What does it cost to align the spins of Au⁴⁶⁺?

Au⁴⁶⁺ (arsenic-like gold) has 33 electrons and a fixed nucleus, with H = Σᵢ(−½∇ᵢ² − 79/rᵢ) + W (continuum, nonrelativistic, atomic units), where W sums 1/rᵢⱼ over 528 pairs. Bound the lowest energy E(S) at total spin S = 1/2, 5/2, 11/2, 15/2, 21/2, 23/2, 25/2, 31/2 and 33/2, and compare it with the ground state's, E₀.

Bounds, including those on the percentage cost of full polarization, are rounded outwards (lower ones down, upper ones up). Gaps and percentages come from the printed numbers.

The Hartree–Fock determinant [Ar] 3d¹⁰ 4s² 4p³ ⁴S° gives E₀ ≤ −16402. A multiplet of spin S or more has a component with 33/2 + S electrons up and 33/2 − S down, which fill levels separately. Without W, shell n holds n² of each at −3120.5/n²:

S | up, by shell | down, by shell | Σ 1/(2n²) | E(S) ≥
1/2 | 1 + 4 + 9 + 3 | 1 + 4 + 9 + 2 | 101/32 | −19699
5/2 | 1 + 4 + 9 + 5 | 1 + 4 + 9 | 101/32 | −19699
11/2 | 1 + 4 + 9 + 8 | 1 + 4 + 6 | 37/12 | −19244
15/2 | 1 + 4 + 9 + 10 | 1 + 4 + 4 | 437/144 | −18940
21/2 | 1 + 4 + 9 + 13 | 1 + 4 + 1 | 853/288 | −18485
23/2 | 1 + 4 + 9 + 14 | 1 + 4 | 47/16 | −18333
25/2 | 1 + 4 + 9 + 15 | 1 + 3 | 91/32 | −17748
31/2 | 1 + 4 + 9 + 16 + 2 | 1 | 127/50 | −15853
33/2 | 1 + 4 + 9 + 16 + 3 | 0 | 103/50 | −12857

This already excludes S ≥ 31/2 for the ground state. Smearing the 33 electrons to Gaussians of width s lowers their repulsion, and their difference from a screening charge (charges q shaped like exp(−r²/a²)) has a positive Coulomb energy. Dropping that square gives Onsager's inequality W ≥ Σᵢu(rᵢ) − D, with u(r) = maxₛ[Σq erf(r/√(a² + s²))/r − 1/(√(2π)s)] and D = ΣΣqq′/√(π(a² + a′²)). That leaves independent electrons, whose lowest levels we add up. In −½∇² − 79/r + u with no condition on the spin, (q, a) = (1.6, 0.018), (5.9, 0.052), (17.2, 0.14), (8.1, 0.31) gives D ≤ 3112.38 and, per electron, the lower bounds 1s² −2800.59, 2s² −545.14, 2p⁶ −529.52, 3s² −191.64, 3p⁶ −184.27, 3d¹⁰ −170.43, 4s² −94.14, 4p³ −90.83, so E₀ ≥ −13522.55 − 3112.38 ≥ −16635.

Refitting the screening for each S, and taking a determinant of that spin, brackets each excitation energy:

S | determinant | E(S) ≤ | E(S) ≥ | E(S) − E₀
1/2 | [Ar] 3d¹⁰ 4s² 4p³ | −16402 | −16635 | 0 to 233
5/2 | [Ar] 3d¹⁰ 4s 4p³ 4d | −16394 | −16626 | 0 to 241
11/2 | [Ar] 3d⁷ 4s 4p³ 4d⁴ | −16144 | −16365 | 37 to 491
15/2 | [Ar] 3d⁵ 4s 4p³ 4d⁵ 4f | −15966 | −16177 | 225 to 669
21/2 | [Ne] 3s² 3p³ 3d⁵ 4s 4p³ 4d⁵ 4f⁴ | −15645 | −15842 | 560 to 990
23/2 | [Ne] 3s 3p³ 3d⁵ 4s 4p³ 4d⁵ 4f⁵ | −15531 | −15722 | 680 to 1104
25/2 | 1s² 2s² 2p⁵ 3s 3p³ 3d⁵ 4s 4p³ 4d⁵ 4f⁶ | −15070 | −15250 | 1152 to 1565
31/2 | 1s² 2s 2p³ 3s 3p³ 3d⁵ 4s 4p³ 4d⁵ 4f⁷ 5s 5p | −13582 | −13722 | 2680 to 3053
33/2 | 1s 2s 2p³ 3s 3p³ 3d⁵ 4s 4p³ 4d⁵ 4f⁷ 5s 5p² | −10776 | −10887 | 5515 to 5859

Here are the certificates for four of these rows. For S = 5/2, (q, a) = (1.6, 0.018), (6, 0.052), (17.2, 0.14), (8.1, 0.31) and D ≤ 3140.70 (the unrounded sum of self-energies near 56.7, 276, 843, 84.4 and cross terms near 197, 220, 47.1, 780, 174, 462). For S = 11/2, (q, a) = (1.8, 0.019), (5.6, 0.053), (13.6, 0.13), (11.9, 0.31) and D ≤ 2938.50 (the unrounded sum of self-energies near 68.0, 236, 568, 182 and cross terms near 202, 210, 77.8, 612, 239, 543). For S = 23/2, (q, a) = (1.7, 0.019), (5.7, 0.053), (8.8, 0.12), (16.7, 0.3) and D ≤ 2670.52 (the unrounded sum of self-energies near 60.7, 245, 257, 371 and cross terms near 194, 139, 107, 431, 353, 513). For S = 33/2, (q, a) = (1.8, 0.03), (6.3, 0.087), (16.7, 0.23), (8.1, 0.44) and D ≤ 2009.49 (the unrounded sum of self-energies near 43.1, 182, 484, 59.5 and cross terms near 139, 146, 37.3, 483, 128, 307). Lower bounds on the filled levels:

subshell | S = 5/2 | S = 11/2 | S = 23/2 | S = 33/2
1s | 1↑ 1↓ −2798.61 | 1↑ 1↓ −2808.82 | 1↑ 1↓ −2826.26 | 1↑ −2909.17
2s | 1↑ 1↓ −543.92 | 1↑ 1↓ −552.85 | 1↑ 1↓ −566.17 | 1↑ −606.62
2p | 3↑ 3↓ −528.15 | 3↑ 3↓ −537.47 | 3↑ 3↓ −551.56 | 3↑ −598.54
3s | 1↑ 1↓ −191.04 | 1↑ 1↓ −196.13 | 1↑ −202.79 | 1↑ −218.06
3p | 3↑ 3↓ −183.63 | 3↑ 3↓ −189.03 | 3↑ −196.25 | 3↑ −213.35
3d | 5↑ 5↓ −169.73 | 5↑ 2↓ −175.97 | 5↑ −184.54 | 5↑ −204.07
4s | 1↑ −93.81 | 1↑ −95.60 | 1↑ −97.79 | 1↑ −103.54
4p | 3↑ −90.49 | 3↑ −92.37 | 3↑ −94.70 | 3↑ −100.97
4d | 1↑ −84.56 | 4↑ −86.65 | 5↑ −89.28 | 5↑ −95.99
4f | empty | empty | 5↑ −82.83 | 7↑ −89.10
5s | empty | empty | empty | 1↑ −59.87
5p | empty | empty | empty | 2↑ −58.50

So E(5/2) ≥ −13484.96 − 3140.70 ≥ −16626, E(11/2) ≥ −13425.70 − 2938.50 ≥ −16365, E(23/2) ≥ −13050.90 − 2670.52 ≥ −15722 and E(33/2) ≥ −8876.84 − 2009.49 ≥ −10887. As −16365 > −16402, every ground state of Au⁴⁶⁺ has S ≤ 9/2. S = 5/2 is not excluded: its determinant is 8 above the best one, but its gap is 232. Between neighbouring rows the bounds prove E(5/2) < E(11/2), E(15/2) < E(21/2), E(23/2) < E(25/2), E(25/2) < E(31/2) and E(31/2) < E(33/2).

Each gap, split by evaluating the steps in the determinant, against its exchange energy X (uncertified):

S | gap | smearing loss | dropped square | the rest | X | gap/X
1/2 | 233 | 104 | 128 | 1 | 250 | 0.93
5/2 | 232 | 103 | 128 | 1 | 251 | 0.92
11/2 | 221 | 97 | 121 | 3 | 243 | 0.91
15/2 | 211 | 93 | 116 | 2 | 240 | 0.88
21/2 | 197 | 85 | 110 | 2 | 239 | 0.82
23/2 | 191 | 82 | 107 | 2 | 240 | 0.80
25/2 | 180 | 78 | 100 | 2 | 234 | 0.77
31/2 | 140 | 59 | 80 | 1 | 219 | 0.64
33/2 | 111 | 41 | 68 | 2 | 199 | 0.56

From S = 1/2 to 33/2 the antiparallel pairs, which no Fermi hole keeps apart, go from 272 to 0, and the smearing loss from 42% to 21% of X. Full polarization costs between 33.6% and 35.3% of the total binding energy.